Handy–Bessis bounds for the well 0.25x⁴ + 4x² + 2x

A particle on the whole line has H = ½p² + V, with V = 0.25x⁴ + 4x² + 2x and ħ = m = 1. Bound the lowest level, E₀.

Bounds, including derived ones, are rounded outwards (lower ones down, upper ones up). Widths come from the printed numbers.

The lowest state has no node, so μₜ = ∫xᵗψ dx are the moments of a positive measure. For a test function h, (H − E)h = R with
  R = −0.5h″ + (0.25x⁴ + 4x² + 2x − E)h.
At E = E₀, ∫Rψ dx = 0. Taking h = xᵗ gives
  0.25μₜ₊₄ + 4μₜ₊₂ + 2μₜ₊₁ − Eμₜ − 0.5t(t − 1)μₜ₋₂ = 0
With μ₀ = 1, in terms of E, μ₁, μ₂ and μ₃,
  μ₄ = 4E − 8μ₁ − 16μ₂
  μ₅ = 4Eμ₁ − 8μ₂ − 16μ₃
  μ₆ = 4 − 64E + 128μ₁ + 256μ₂ + 4Eμ₂ − 8μ₃
  μ₇ = −32E + 76μ₁ − 64Eμ₁ + 256μ₂ + 256μ₃ + 4Eμ₃

Their Hankel matrix must be positive. For instance,
  μ₂μ₄ − μ₃² = 4Eμ₂ − 8μ₁μ₂ − 16μ₂² − μ₃² ≥ 0
Where that fails, some h has R > 0, which the integral above forbids at E₀. At E = 0.5,
  h = x⁴ + x³ − 2x² − x + 2.7
  h″ = 12x² + 6x − 4
  R = 0.25x⁸ + 0.25x⁷ + 3.5x⁶ + 5.75x⁵ − 5.825x⁴ − 8.5x³ + 3.8x² + 2.9x + 0.65
R is positive, with minimum 0.27 at x ≈ −0.241. As h > 0 too, the local energy E + R/h exceeds E, and E₀ > 0.5 (Barta).
At E = 1.8,
  h = x⁶ + 1.5x⁵ − 4x⁴ − 4.5x³ + 8x² + 4.5x − 5
  h″ = 30x⁴ + 30x³ − 48x² − 27x + 16
  R = 0.25x¹⁰ + 0.375x⁹ + 3x⁸ + 6.875x⁷ − 12.8x⁶ − 27.575x⁵ + 13.95x⁴ + 27.1x³ − 1.4x² − 4.6x + 1
R is positive, with minimum 0.21 at x ≈ 0.249. Here h changes sign at x ≈ −1.23 and 0.710. Kept only where h < 0, so that hR < 0, the test function is a trial state of energy below E, so E₀ < 1.8.
The table has the best bounds found as more moments are used, each with an exactly checked h. Diagonalization guides the search for E. The interval's width is relative to the first excitation energy, E₁ − E₀ ≈ 2.94.

moments up to | matrix size | E₀ | width | seconds
x⁴ | 3 | ≥ −0.3 | — | 0.02
x⁶ | 4 | ≥ −0.3 | — | 0.02
x⁸ | 5 | ≥ 0.6 | — | 0.03
x¹⁰ | 6 | [0.6, 1.62] | 0.35 | 0.04
x¹² | 7 | [1.09, 1.61] | 0.18 | 0.04
x¹⁴ | 8 | [1.09, 1.248] | 0.054 | 0.05
x¹⁶ | 9 | [1.187, 1.246] | 0.020 | 0.06
x²⁰ | 11 | [1.2008, 1.2069] | 0.0021 | 0.09
x²⁴ | 13 | [1.20227, 1.20282] | 1.9×10⁻⁴ | 0.1
x²⁸ | 15 | [1.202417, 1.202460] | 1.5×10⁻⁵ | 0.2
x³² | 17 | [1.2024304, 1.2024333] | 9.9×10⁻⁷ | 0.2
x⁴⁰ | 21 | [1.20243169, 1.20243171] | 6.8×10⁻⁹ | 0.3

Any positive factor may multiply both the measure and the test function, which changes the recursion. With moments up to x¹⁴, and factors scaled to the diagonalized state's size:

factor | E₀ | width
exp(−0.5x²) | [1.197, 1.2059] | 0.0030
exp(−x²) | [1.20233, 1.20255] | 7.5×10⁻⁵
exp(−3x²) | [−105.3, 1.234] | 36

With the factor exp(−x²),
  R = −0.5h″ + 2xh′ + (0.25x⁴ + 2x² + 2x + 1 − E)h
  0.25μₜ₊₄ + 2μₜ₊₂ + 2μₜ₊₁ + [(2t + 1) − E]μₜ − 0.5t(t − 1)μₜ₋₂ = 0
At E = 1.2,
  h = x⁶ − 3x⁵ − 2.2x⁴ + 25x³ − 19.8x² − 68x + 98.75
  h′ = 6x⁵ − 15x⁴ − 8.8x³ + 75x² − 39.6x − 68
  h″ = 30x⁴ − 60x³ − 26.4x² + 150x − 39.6
  R = 0.25x¹⁰ − 0.75x⁹ + 1.45x⁸ + 2.25x⁷ − 3.55x⁶ − 0.8x⁵ + 2.9275x⁴ − 0.6x³ − 0.54x² + 0.1x + 0.05
R is positive, with minimum 0.010 at x ≈ −0.289. Also h > 0, so E₀ > 1.2.
At E = 1.27,
  h = x⁴ − 6x³ + 7x² + 20x − 28.5
  h′ = 4x³ − 18x² + 14x + 20
  h″ = 12x² − 36x + 14
  R = 0.25x⁸ − 1.5x⁷ + 3.75x⁶ − 5x⁵ + 2.605x⁴ + 19.62x³ + 3.11x² − 4.4x + 0.695
R is positive, with minimum 0.090 at x ≈ 0.224. Here h changes sign at x ≈ −1.76 and 1.36, so E₀ < 1.27.

moments up to | E₀ with this factor | width | seconds
x⁴ | ≥ 0.5 | — | 0.01
x⁶ | [0.83, 1.66] | 0.28 | 0.02
x⁸ | [1.13, 1.26] | 0.044 | 0.02
x¹⁰ | [1.2008, 1.214] | 0.0045 | 0.03
x¹² | [1.2011, 1.20269] | 5.4×10⁻⁴ | 0.03
x¹⁴ | [1.20233, 1.20255] | 7.5×10⁻⁵ | 0.04
x¹⁶ | [1.202425, 1.202453] | 9.5×10⁻⁶ | 0.04
x²⁰ | [1.20243153, 1.20243202] | 1.7×10⁻⁷ | 0.06

Together, these bounds put E₀ in [1.20243169, 1.20243171].

Perturbation theory about the oscillator 2x², whose lowest state is exp(−x²), multiplies that state by 1 + h₁ + h₂ + …, with
  h₁ = (−64x − 35x² − 2x⁴)/64
  h₂ = (14208x + 16638x² + 13952x³ + 4125x⁴ + 768x⁵ + 436x⁶ + 12x⁸)/24576
Its partial sums, of the terms as rounded, compare with the best bounds on E₀ as follows.

order | energy term | sum | (sum − nearer bound)/(E₁ − E₀)
0 and 1 | 99/64 ≈ 1.547 | 1.547 | 0.12
2 | −2773/4096 ≈ −0.677 | 0.870 | −0.11
3 | ≈ 0.717 | 1.587 | 0.13
4 | ≈ −0.879 | 0.708 | −0.17
5 | ≈ 1.183 | 1.891 | 0.23
6 | ≈ −1.723 | 0.168 | −0.35

Let E* be the lowest level for V = 0.25x⁴ + 4x² + x. With test functions exp(−x²) h,
  R = −0.5h″ + 2xh′ + (0.25x⁴ + 2x² + x + 1 − E)h
  0.25μₜ₊₄ + 2μₜ₊₂ + μₜ₊₁ + [(2t + 1) − E]μₜ − 0.5t(t − 1)μₜ₋₂ = 0
  μ₄ = −4 + 4E − 4μ₁ − 8μ₂
  μ₅ = −12μ₁ + 4Eμ₁ − 4μ₂ − 8μ₃
  μ₆ = 36 − 32E + 32μ₁ + 44μ₂ + 4Eμ₂ − 4μ₃
At E = 1.34,
  h = x⁴ + 2x³ − 5x² − 4.9x + 14.4
  h′ = 4x³ + 6x² − 10x − 4.9
  h″ = 12x² + 12x − 10
  R = 0.25x⁸ + 0.5x⁷ + 0.75x⁶ + 3.775x⁵ + 3.26x⁴ − 3.48x³ − 0.4x² + 0.266x + 0.104
R is positive, with minimum 0.036 at x ≈ 0.469. Also h > 0, so E* > 1.34.
At E = 1.48,
  h = x⁴ − 20x³ + 110x² + 97x − 260
  h′ = 4x³ − 60x² + 220x + 97
  h″ = 12x² − 120x + 220
  R = 0.25x⁸ − 5x⁷ + 29.5x⁶ − 14.75x⁵ + 142.52x⁴ + 193.6x³ − 41.8x² − 52.56x + 14.8
R is positive, with minimum 1.5 at x ≈ 0.323. Here h changes sign at x ≈ −1.70 and 1.26, so E* < 1.48.
Moments up to x²⁰ put E* in [1.37808953, 1.37808975], and E* − E₀ in [0.17565782, 0.17565806].